Weighted clusters for a compass–Heisenberg-type model on a bond-depleted body-centred cubic lattice, K = (−1, −1), J = 1

Spins 1/2 with Pauli matrices σ = (X, Y, Z) sit on an infinite body-centred cubic lattice with 1/3 of its bonds removed. Its 3D cell has three sites (A1, A2, B), and B(1,1,0) is B shifted by (1,1,0) cells. Each cell's eight bonds form two symmetry classes:
class 1, K₁ = −1: x-bonds A1–B, A1–B(1,1,0); y-bonds A2–B(1,0,1), A2–B(0,1,1) (making sheets)
class 2, K₂ = −1: z-bonds A1–A2, A1–A2(−1,0,0), A1–A2(0,−1,0), A1–A2(−1,−1,0) (making sheets)
H = Σ K σᵞᵢσᵞⱼ + J Σ σᵢ·σⱼ counts each bond once, with J = 1. Here γ is the bond's own axis. Bound the ground-state energy per site, e.

Bounds are rounded outwards (lower ones down, upper ones up). Unless stated otherwise, gaps and percentages come from the printed numbers.

Let k₁, k₂ be the means of ⟨σᵞσᵞ⟩ over each class and c₁, c₂ those of ⟨σ·σ⟩ over each class. Then e = −(4/3)k₁ − (4/3)k₂ + (4/3)c₁ + (4/3)c₂. A symmetry that permutes the bonds' axes permutes X, Y and Z with them, by a rotation that includes time reversal if the permutation is odd. One bond is diagonal in Bell states, with levels −2, 2, 0, 0. Term by term, e ≥ −(8/3) × 2 > −5.3334.

Any state bounds e from above. These repeat a unit along the given cell vectors, perhaps with commuting or disjoint gates on top, so that interval arithmetic can evaluate them on the infinite lattice.
optimized unit | repeated by | e ≤
three unentangled spins | (1,0,0) (0,1,0) (0,0,1) | −2.0370
three spins with 8 commuting gates exp(−iθSᶻSᶻ), one a bond, in local axes | (1,0,0) (0,1,0) (0,0,1) | −2.1460
one 15-site cluster | (1,0,1) (1,−1,−1) (0,2,−1) | −2.1043
one 15-site cluster joined by three 4-site and one 3-site gate | (1,0,1) (1,−1,−1) (0,2,−1) | −2.1336

For Anderson's cluster bound, spread one cell's total couplings, −4 for k₁, −4 for k₂, 4 for c₁ and 4 for c₂, over the matching terms in a cluster, to make an operator W. Averaged over its symmetry copies, ⟨W⟩ = 3e in the ground state, so e ≥ λ/3 for its lowest eigenvalue λ. The weights can be tuned, and other terms added with weights that cancel over equivalent places, since neither changes that average. These are six of 50 clusters tried with tuned weights, each the best trade-off of bound and simplicity in its size range, except V, picked as a weaker contrast:
I, A1 with four of its six neighbours: A1, A2(−1,0,0), A2(0,−1,0), B, B(1,1,0)
II, A1 with four of its six neighbours and two further sites: A1, A2(−1,0,0), A2(0,−1,0), B, B(1,1,0), B(1,−1,1), B(−1,1,1)
III, a class-1 bond with seven of its eight neighbours: A1, B, A2(−1,−1,0), B(1,1,0), A2, A2(−1,0,−1), A2(0,−1,−1), A2(−1,0,0), A2(0,−1,0)
IV, a class-1 bond with its eight neighbours and one further site: A1, B, A2(−1,−1,0), A1(−1,−1,0), B(1,1,0), A2, A2(−1,0,0), A2(0,−1,0), B(0,0,1), A2(−1,0,−1), A2(0,−1,−1)
V, B with its four neighbours and six further sites: B, A1, A1(−1,−1,0), A2(−1,0,−1), A2(0,−1,−1), A1(0,0,−1), A2(−1,−1,0), B(1,1,0), B(1,−1,0), B(−1,1,0), B(−1,−1,0)
VI, A1 with its six neighbours and seven further sites: A1, A2(−1,0,0), A2(0,−1,0), B(0,0,1), A2, A2(−1,−1,0), B, B(1,1,0), A1(1,1,0), A1(−1,−1,0), A2(1,0,−1), A2(−1,0,−1), A2(0,1,−1), A2(0,−1,−1)

The table has certified lower bounds on e, with the number of free weights in brackets. The gap is from a row's best bound to the best trial state's energy, relative to that energy's magnitude, 2.1460.
cluster | sites | bonds by class | equal weights | tuned weights | added pair terms | added four-site terms | gap | seconds
I | 5 | 2+2 | −3.1025 | none free | none free | none free | 45% | <0.1
II | 7 | 4+2 | −3.0419 | −2.8789 (2) | −2.8782 (4) | none free | 34% | 0.2
III | 9 | 4+4 | −2.9273 | −2.7744 (8) | −2.6494 (32) | not run | 23% | 0.8
IV | 11 | 7+5 | −2.8997 | −2.6773 (14) | −2.5626 (59) | not run | 19% | 43
V | 11 | 8+4 | −3.0659 | −3.0066 (2) | −3.0066 (4) | not run | 40% | 1
VI | 14 | 10+6 | −2.9557 | −2.6354 (10) | −2.5158 (36) | not run | 17% | 47
On VI, tuned weights close 40% of the gap from −2.9557 and added pair terms 15%. The 9 sites of III beat the 11 of V by 0.3572.

Number the sites of VI from 1 to 14. Each row's terms share its weight evenly.
for | terms | equal weight | mean in a ground state of that W | tuned weight
k₁ | 1–7, 1–8 | −0.8 | −0.168 | −2.17
k₁ | 2–4, 3–4 | −0.8 | −0.575 | −0.73
k₁ | 7–10, 8–9 | −0.8 | −0.198 | −0.25
k₁ | 7–12, 7–14, 8–11, 8–13 | −1.6 | −0.463 | −0.85
k₂ | 1–2, 1–3 | −4/3 | −0.360 | −2.71
k₂ | 1–5, 1–6 | −4/3 | −0.187 | −0.94
k₂ | 5–9, 6–10 | −4/3 | −0.755 | −0.35
c₁ | 1–7, 1–8 | 0.8 | −0.637 | 2.24
c₁ | 2–4, 3–4 | 0.8 | −1.893 | 0.57
c₁ | 7–10, 8–9 | 0.8 | −0.808 | 0.27
c₁ | 7–12, 7–14, 8–11, 8–13 | 1.6 | −1.745 | 0.92
c₂ | 1–2, 1–3 | 4/3 | −1.490 | 2.38
c₂ | 1–5, 1–6 | 4/3 | −1.038 | 1.39
c₂ | 5–9, 6–10 | 4/3 | −2.447 | 0.23
Equal weights let c₂ be −2.447 on 5–9 but −1.038 on the equivalent 1–5. Tuning gives these two terms the weights 0.12 and 0.70, and both means become −1.252 in a mixture of the tuned W's lowest states. With these rounded weights, interval Cholesky factorization proves W ≥ −7.9075, so e ≥ −2.6359. The table's −2.6354 comes from a separate certificate, with the weights tuned to seven decimals.

That optimum still tells apart operators that the lattice makes equivalent. Added terms equalize the sets (a), (b) and (c) in turn, each the best of up to four tried, using seven of the 26 further free weights.
set | added terms | mean just before its turn | weight
(a) | X₁X₉, X₁X₁₀ | 0.239 | −0.67
(a) | Y₂Y₃ | 0.542 | 0.7
(a) | Y₁₂Y₁₄, Y₁₁Y₁₃ | −0.235 | −0.03
(b) | Y₁Y₉, Y₁Y₁₀ | 0.440 | −0.58
(b) | X₂X₃ | 0.606 | 0.24
(b) | X₁₂X₁₄, X₁₁X₁₃ | 0.308 | 0.34
(c) | Z₁Z₇, Z₁Z₈ | −0.293 | 0.53
(c) | Z₂Z₄, Z₃Z₄ | −0.204 | 0.37
(c) | Z₈Z₉, Z₇Z₁₀ | −0.310 | 0.47
(c) | Z₈Z₁₁, Z₇Z₁₂, Z₈Z₁₃, Z₇Z₁₄ | −0.391 | −1.37
The 14 earlier weights are now −1.98, 0, −0.35, −1.67, −3.46, −0.97, 0.43, 2.17, 0, 0.16, 1.67, 2.85, 1.35, −0.2. With this rounding, W ≥ −7.6401, so e ≥ −2.5467, a gain of 0.0892. With unrounded weights, the three steps bring 56%, 11% and 33% of the gain. The table's −2.5158 comes from a separate certificate, with all 36 free weights tuned to seven decimals.

The best lower bound is the table's entry for VI with added pair terms, whose certificate isn't printed. So −2.5158 ≤ e ≤ −2.1460, which is 0.1090 to 0.4788 below the unentangled state's −2.0370. Diagonalizing 12 sites with periods (2,0,0) (1,0,−1) (0,2,0) gives an uncertified −2.1771.
uncertified mean | optimum of cluster VI | best trial state | difference × coefficient in e
k₁ | −0.4508 | 0.3745 | −1.1004
k₂ | −0.1777 | −0.1127 | −0.0867
c₁ | −1.2986 | −0.2037 | 1.4599
c₂ | −1.2168 | −1.1441 | 0.0969
The last column adds up to 0.3697, which differs from cluster VI's gap of 0.3698 owing to rounding.

Retuning cluster IV, without added terms, at other values of J gives these bounds, beside its uncertified means:
J | e ≥ | k₁ | k₂ | c₁ | c₂
0.25 | −1.4169 | 0.33 | 0.86 | −0.26 | 0.78
0.5 | −1.3334 | 0.33 | 0.33 | −0.33 | −0.34
0.75 | −1.8742 | −0.12 | −0.13 | −1.02 | −1.18
1.25 | −3.5380 | −0.43 | −0.18 | −1.38 | −1.24
1.5 | −4.4151 | −0.47 | −0.19 | −1.41 | −1.24
2 | −6.1888 | −0.50 | −0.20 | −1.43 | −1.24
Used as a trial state at another J, the original ground state has energy e + ((4/3)c₁ + (4/3)c₂)(J − 1), which can't be below that row's bound. Since e ≤ −2.1460, J = 2 gives (4/3)c₁ + (4/3)c₂ ≥ (−6.1888 + 2.1460)/1 ≥ −4.043 and J = 0.5 gives (4/3)c₁ + (4/3)c₂ ≤ (−1.3334 + 2.1460)/(−0.5) ≤ −1.625.